The curvature of the energy in N for the Bose–Hubbard model on a tetrahedron

The bonds ⟨ij⟩ are 1–2, 1–3, 1–4, 2–3, 2–4, 3–4. N bosons have H = −Σ t(bᵢ†bⱼ + bⱼ†bᵢ) + Σ U nᵢ(nᵢ − 1)/2. With E(N) the lowest eigenvalue, is G = E(N + 1) + E(N − 1) − 2E(N) positive?
  (a) N = 4; t = 1; U = 8
  (b) N = 4; t = 1; U = −2

Bounds are rounded outwards (lower ones down, upper ones up). Percentages come from the rounded numbers as printed.

(a) Take N = 3. Use the symmetric wavefunction ψ of the N positions, labelled by the sites' occupations. A hop from a site with n bosons then carries a factor n. No off-diagonal element is positive, so by Perron–Frobenius some ground state is nonnegative and has every symmetry. Up to the site permutations (1 2 3 4) and (1 2), the amplitudes (with their weights) are ψ₁ on 3000 (4), ψ₂ on 2100 (36), ψ₃ on 1110 (24). The weight w counts the configurations that share an amplitude, times N!/Π nᵢ!. H is symmetric for the squared norm Σ wψ², and ⟨H⟩ = Σ wψ(Hψ)/Σ wψ². On the amplitudes, H acts as
  (Hψ)₁ = 24ψ₁ − 9ψ₂
  (Hψ)₂ = −ψ₁ + 4ψ₂ − 4ψ₃
  (Hψ)₃ = −6ψ₂ − 3ψ₃
For any positive ψ, the lowest level is a weighted average of the entry-by-entry ratios Hψ/ψ, as the overlap of ψ with that nonnegative ground state shows. So the least ratio is a lower bound (Barta), while ⟨H⟩ is an upper bound. ψ = (5, 16, 37) gives Hψ = (−24, −89, −207), with ratios of about −4.8, −5.56, −5.59. The least gives E(3) ≥ −207/37 ≥ −5.5946, and ⟨H⟩ = (−480 − 51264 − 183816)/(100 + 9216 + 32856) = −4530/811 ≤ −5.5856.

Take N = 4. The amplitudes (with their weights) are ψ₁ on 4000 (4), ψ₂ on 3100 (48), ψ₃ on 2200 (36), ψ₄ on 2110 (144), ψ₅ on 1111 (24). Now
  (Hψ)₁ = 48ψ₁ − 12ψ₂
  (Hψ)₂ = −ψ₁ + 22ψ₂ − 3ψ₃ − 6ψ₄
  (Hψ)₃ = −4ψ₂ + 16ψ₃ − 8ψ₄
  (Hψ)₄ = −2ψ₂ − 2ψ₃ + 2ψ₄ − 2ψ₅
  (Hψ)₅ = −12ψ₄
ψ = (1, 4, 7, 14, 36) gives Hψ = (0, −18, −16, −66, −168), with ratios of about 0, −4.5, −2.29, −4.71, −4.67. The least gives E(4) ≥ −33/7 ≥ −4.7143, and ⟨H⟩ = (−3456 − 4032 − 133056 − 145152)/(4 + 768 + 1764 + 28224 + 31104) ≤ −4.6181.

Take N = 5. The amplitudes (with their weights) are ψ₁ on 5000 (4), ψ₂ on 4100 (60), ψ₃ on 3200 (120), ψ₄ on 3110 (240), ψ₅ on 2210 (360), ψ₆ on 2111 (240). Now
  (Hψ)₁ = 80ψ₁ − 15ψ₂
  (Hψ)₂ = −ψ₁ + 46ψ₂ − 4ψ₃ − 8ψ₄
  (Hψ)₃ = −2ψ₂ + 29ψ₃ − 4ψ₄ − 6ψ₅
  (Hψ)₄ = −2ψ₂ − 2ψ₃ + 22ψ₄ − 6ψ₅ − 3ψ₆
  (Hψ)₅ = −2ψ₃ − 4ψ₄ + 11ψ₅ − 4ψ₆
  (Hψ)₆ = −3ψ₄ − 6ψ₅ + 2ψ₆
ψ = (1, 2, 3, 6, 10, 23) gives Hψ = (50, 31, −1, −7, −12, −32), with ratios of about 50, 15.5, −0.33, −1.17, −1.2, −1.39. The least gives E(5) ≥ −32/23 ≥ −1.3914, and ⟨H⟩ = (200 + 3720 − 360 − 10080 − 43200 − 176640)/(4 + 240 + 1080 + 8640 + 36000 + 126960) ≤ −1.3090.

Hence G ≥ −1.3914 − 5.5946 − 2·(−4.6181) = 2.2502 and G ≤ −1.309 − 5.5856 − 2·(−4.7143) = 2.534, a range of 12% of the uncertified numerical value 2.346. So G > 0, and at any chemical potential μ strictly between 0.9765 and 3.2267, E − μN is lower at N = 4 than at 3 or 5.

(b) Take N = 3. Up to the site permutations (1 2 3 4) and (1 2), the amplitudes (with their weights) are ψ₁ on 3000 (4), ψ₂ on 2100 (36), ψ₃ on 1110 (24). Now
  (Hψ)₁ = −6ψ₁ − 9ψ₂
  (Hψ)₂ = −ψ₁ − 6ψ₂ − 4ψ₃
  (Hψ)₃ = −6ψ₂ − 3ψ₃
ψ = (39, 21, 16) gives Hψ = (−423, −229, −174), with ratios of about −10.85, −10.90, −10.875. The least gives E(3) ≥ −229/21 ≥ −10.9048, and ⟨H⟩ = (−65988 − 173124 − 66816)/(6084 + 15876 + 6144) ≤ −10.8855.

Take N = 4. The amplitudes (with their weights) are ψ₁ on 4000 (4), ψ₂ on 3100 (48), ψ₃ on 2200 (36), ψ₄ on 2110 (144), ψ₅ on 1111 (24). Now
  (Hψ)₁ = −12ψ₁ − 12ψ₂
  (Hψ)₂ = −ψ₁ − 8ψ₂ − 3ψ₃ − 6ψ₄
  (Hψ)₃ = −4ψ₂ − 4ψ₃ − 8ψ₄
  (Hψ)₄ = −2ψ₂ − 2ψ₃ − 8ψ₄ − 2ψ₅
  (Hψ)₅ = −12ψ₄
ψ = (37, 13, 9, 7, 6) gives Hψ = (−600, −210, −144, −112, −84), with ratios of about −16.22, −16.15, −16, −16, −14. The least gives E(4) ≥ −600/37 ≥ −16.2163, and ⟨H⟩ = (−88800 − 131040 − 46656 − 112896 − 12096)/(5476 + 8112 + 2916 + 7056 + 864) ≤ −16.0288.

Take N = 5. The amplitudes (with their weights) are ψ₁ on 5000 (4), ψ₂ on 4100 (60), ψ₃ on 3200 (120), ψ₄ on 3110 (240), ψ₅ on 2210 (360), ψ₆ on 2111 (240). Now
  (Hψ)₁ = −20ψ₁ − 15ψ₂
  (Hψ)₂ = −ψ₁ − 14ψ₂ − 4ψ₃ − 8ψ₄
  (Hψ)₃ = −2ψ₂ − 11ψ₃ − 4ψ₄ − 6ψ₅
  (Hψ)₄ = −2ψ₂ − 2ψ₃ − 8ψ₄ − 6ψ₅ − 3ψ₆
  (Hψ)₅ = −2ψ₃ − 4ψ₄ − 9ψ₅ − 4ψ₆
  (Hψ)₆ = −3ψ₄ − 6ψ₅ − 8ψ₆
ψ = (40, 9, 4, 3, 2, 2) gives Hψ = (−935, −206, −86, −68, −46, −37), with ratios of about −23.375, −22.89, −21.5, −22.67, −23, −18.5. The least gives E(5) ≥ −187/8 = −23.375, and ⟨H⟩ = (−149600 − 111240 − 41280 − 48960 − 33120 − 17760)/(6400 + 4860 + 1920 + 2160 + 1440 + 960) ≤ −22.6583.

Hence G ≥ −23.375 − 10.9048 − 2·(−16.0288) = −2.2222 and G ≤ −22.6583 − 10.8855 − 2·(−16.2163) = −1.1112, a range of 68% of the numerical value −1.634. So G < 0, and N = 4 minimizes E − μN at no chemical potential μ.